A lower bound worked in full for the nitrate ion (NO₃⁻), (4e, 3o)

The model geometry is planar D3h, with these bond lengths in Å: each N–O 1.24. H is the Coulomb Hamiltonian of 4 electrons in the 3 natural orbitals of a ¹A₁ CASSCF/STO-3G solution, with 14 inner orbitals (8 a₁, 1 b₁, 5 b₂) kept full.

Orbitals (C2v labels; main atomic weights):
1 (a₂): nonbonding π; O2/O3 2p 100%
2 (b₁): nonbonding π; O1 2p 67%, O2/O3 2p 33%
3 (b₁): π*(N–O); O 2p 63%, N 2p 37%

With E_pq = Σ_σ a†_pσ a_qσ, and leaving out the constant energy of the nuclei and inner orbitals, H = Σ h_pq E_pq + ½ Σ (pq|rs)(E_pq E_rs − δ_qr E_ps). The integrals below, rounded to whole millihartrees (mEh), define this finite model, whose lower bounds say nothing about the continuum. Those not related to them by permutation symmetry are zero.
h₁₁ = −1129, h₂₂ = −1129, h₃₃ = −882
(11|11) = 562, (22|22) = 562, (33|33) = 480, (11|22) = 346, (11|33) = 435, (22|33) = 435
(12|12) = 108, (13|13) = 144, (23|23) = 144
(11|23) = −124, (12|13) = −124, (22|23) = 124

Enclose its lowest singlet energy E by a trial state and a certificate short enough to check.

Energy bounds are rounded outwards (lower ones down, upper ones up), and floors on eigenvalues are rounded down. Gaps come from the printed energies.

The determinant Φ with occupations |220⟩ has E₀ = 2h₁₁ + 2h₂₂ + (11|11) + (22|22) + 4(11|22) − 2(12|12) = −2224. These orthogonal functions have its spin:
E₃₁²Φ/2, with coupling to Φ (13|13) = 144, lies −2h₁₁ + 2h₃₃ − (11|11) + (33|33) − 4(11|22) + 4(22|33) + 2(12|12) − 2(23|23) = 696 above it
E₃₂²Φ/2, with coupling to Φ (23|23) = 144, lies −2h₂₂ + 2h₃₃ − (22|22) + (33|33) − 4(11|22) + 4(11|33) + 2(12|12) − 2(13|13) = 696 above it
On Φ and these, H − E₀ has the lower triangle [0; 144, 696; 144, 108, 696]. The coefficients 1, −0.17, −0.17 give E ≤ −2224 − 51.4488/1.0578 ≤ −2272.63. Full CI, which is numerically exact, gives E ≤ −2272.639, so the correlation energy E₀ − E is 48.639 mEh.

On 4 electrons, H is a sum over pairs of K = (h + h′)/3 + v, where h and h′ act on the pair's two electrons and v is their repulsion. A singlet has on average 3 singlet and 3 triplet pairs. Each costs at least K's lowest eigenvalue for its spin (the D condition). The normalized pair 11 has 2×(−1129)/3 + 562 = −190.7, and 12 has (−1129 − 1129)/3 + 346 ± 108. Here are K's blocks, as rounded lower triangles, each with a floor on its eigenvalues that was proved by exact elimination.
Singlet 11, 22, 23, 33: [−190.7; 108.0, −190.7; −175.4, 175.4, −91.3; 144.0, 144.0, 0, −108.0] ≥ −463.9
Singlet 12, 13: [−298.7; −248.0, −91.3] ≥ −463.9
Triplet 12: at least −514.7
Triplet 13: at least −379.4
Triplet 23: at least −379.4
So E ≥ −3×463.9 − 3×514.7 = −2935.8, a gap of 1363% of the correlation energy.

Holes give the Q condition. The full shell has the Fock elements F₁₁ = −1129 + 562 + 2×346 − 108 + 2×435 − 144 = 743, F₂₂ = −1129 + 562 + 2×346 − 108 + 2×435 − 144 = 743 and F₃₃ = −882 + 480 + 2×435 − 144 + 2×435 − 144 = 1050, and the energy tr(h + F) = −604. Its 2 holes have −F for h and the same repulsion, and form one singlet pair.
Singlet 11, 22, 23, 33: [−924.00; 108.00, −924.00; −175.36, 175.36, −1214.00; 144.00, 144.00, 0, −1620.00] ≥ −1668.64
Singlet 12, 13: [−1032.00; −248.00, −1214.00] ≥ −1387.17
So E ≥ −604 − 1668.64 = −2272.64, which is exact but for rounding, since any state of one pair is allowed.